Quantum free energy of a crystal with the caesium chloride structure at T = 1/4

An infinite crystal has lattice vectors (2, 0, 0), (0, 2, 0) and (0, 0, 2), with A of mass 4 at (0, 0, 0) and B of mass 1 at (1, 1, 1). Each pair along a unit vector n has energy ½κ(n·(u − u′))² in its displacements, with κ = 1 at distance √3 and κ = 1 at distance 2. With ħ and Boltzmann's constant 1, bound W, the excess of the quantum over the classical free energy per mode.

Bounds are rounded outwards (lower ones down, upper ones up), and the gaps between them come from the printed numbers.

W is the mean of g = T ln(sinh y/y), y = 2√x, over the eigenvalues x = ω² of D, the matrix of force constants with each row divided by the mass of its site. As a sum of T ln(1 + x/ν²) over Matsubara frequencies ν, g(x) has derivatives of alternating sign. Since (a − b)² ≤ 2a² + 2b² for each spring, x is at most twice the highest ω² of one atom with the rest clamped, so x ≤ 28/3.

Site A has six springs of 1 to mass 4 and eight springs of 1 to mass 1, so its own block of D has eigenvalues 7/6, 7/6, 7/6 and it adds to tr D² 3×(7/6)² + 6×1/16 + 8×1/4 = 155/24.
Site B has eight springs of 1 to mass 4 and six springs of 1 to mass 1, so its own block of D has eigenvalues 14/3, 14/3, 14/3 and it adds to tr D² 3×(14/3)² + 8×1/4 + 6×1 = 220/3.

For k = 0, 1, …, the moments mₖ = ⟨xᵏ⟩ begin 1, 35/12, 1915/144, 62275/864, 967291/2304, then about 2540.59. The means of (28/3 − x)xᵏ begin 77/12, 2005/144, 44965/864, 5243981/20736, then about 1377.84. These means, and the rules and series below, use the unrounded moments.

A Gauss, Radau or Lobatto rule replaces the spectrum by a few weighted nodes with the same moments up to order K, fixing none, one or both ends of x's range as nodes. The others are the roots of a polynomial that is orthogonal under the weight which vanishes at those ends. The rule integrates a Hermite interpolant of g, whose remainder has one sign, so rules with a node at 0 give lower bounds and the others upper bounds.
K = 1: Lobatto gives (11/16) g(0) + (5/16) g(28/3), so W ≥ 0.281.
   Gauss gives g(35/12), so W ≤ 0.374.
K = 2: Radau gives (138/383) g(0) + (245/383) g(383/84), so W ≥ 0.339.
   Radau gives 0.8958 g(2005/924) + (690/6619) g(28/3) ≈ 0.262 + 0.094, so W ≤ 0.356.
K = 3: Lobatto gives 0.2884 g(0) + 0.6657 g(3.738) + 0.04589 g(28/3) ≈ 0 + 0.3030 + 0.0414, so W ≥ 0.3444.
   Gauss, from the roots of 6624x² − 46020x + 46135, gives 0.6233 g(1.215) + 0.3767 g(5.732) ≈ 0.1104 + 0.2382, so W ≤ 0.3486.
K = 4: Radau, from the roots of x² − 7.96978x + 11.6261, gives 0.1444608 g(0) + 0.5471876 g(1.92255) + 0.3083516 g(6.04723) ≈ 0 + 0.14447 + 0.20290, so W ≥ 0.34737.
   Radau, from the roots of x² − 6.41161x + 5.80207, gives 0.5798138 g(1.09036) + 0.4080867 g(5.32125) + 0.01209951 g(28/3) ≈ 0.09326 + 0.24397 + 0.01091, so W ≤ 0.34814.

Gaps are relative to the last row's midpoint, W ≈ 0.348, and K = 9 is skipped.
K | W ≥ | W ≤ | gap/W
5 | 0.34760 | 0.34785 | 0.072%
6 | 0.347778 | 0.347822 | 0.013%
7 | 0.347788 | 0.347803 | 0.0043%
8 | 0.3477964 | 0.3478002 | 0.0011%
10 | 0.34779786 | 0.34779814 | 8.0×10⁻⁵%
These rules and 12 exact moments took 0.7 s. The Wigner–Kirkwood series begins 35/72 − 383/1296 + 12455/30618 − 967291/1360800 ≈ −0.1135, with growing terms from the second on. Over a range of T, K = 8 gives:
T | W ≥ | W ≤
1 | 0.117268 | 0.117269
1/2 | 0.215067 | 0.215068
1/4 | 0.347796 | 0.347801
1/8 | 0.48262 | 0.48280
1/16 | 0.59107 | 0.59199

Doubling the mass of every B changes the moments to 1, 7/4, 583/144, 1055/96, 225313/6912, …, and K = 10 then gives 0.23562618 ≤ W′ ≤ 0.23562620. The reduced isotopic partition-function ratio r per B has ln r = 6(W − W′)/T, so 2.6921198 ≤ ln r ≤ 2.6921271, where Bigeleisen and Mayer's first-order formula gives 4.67.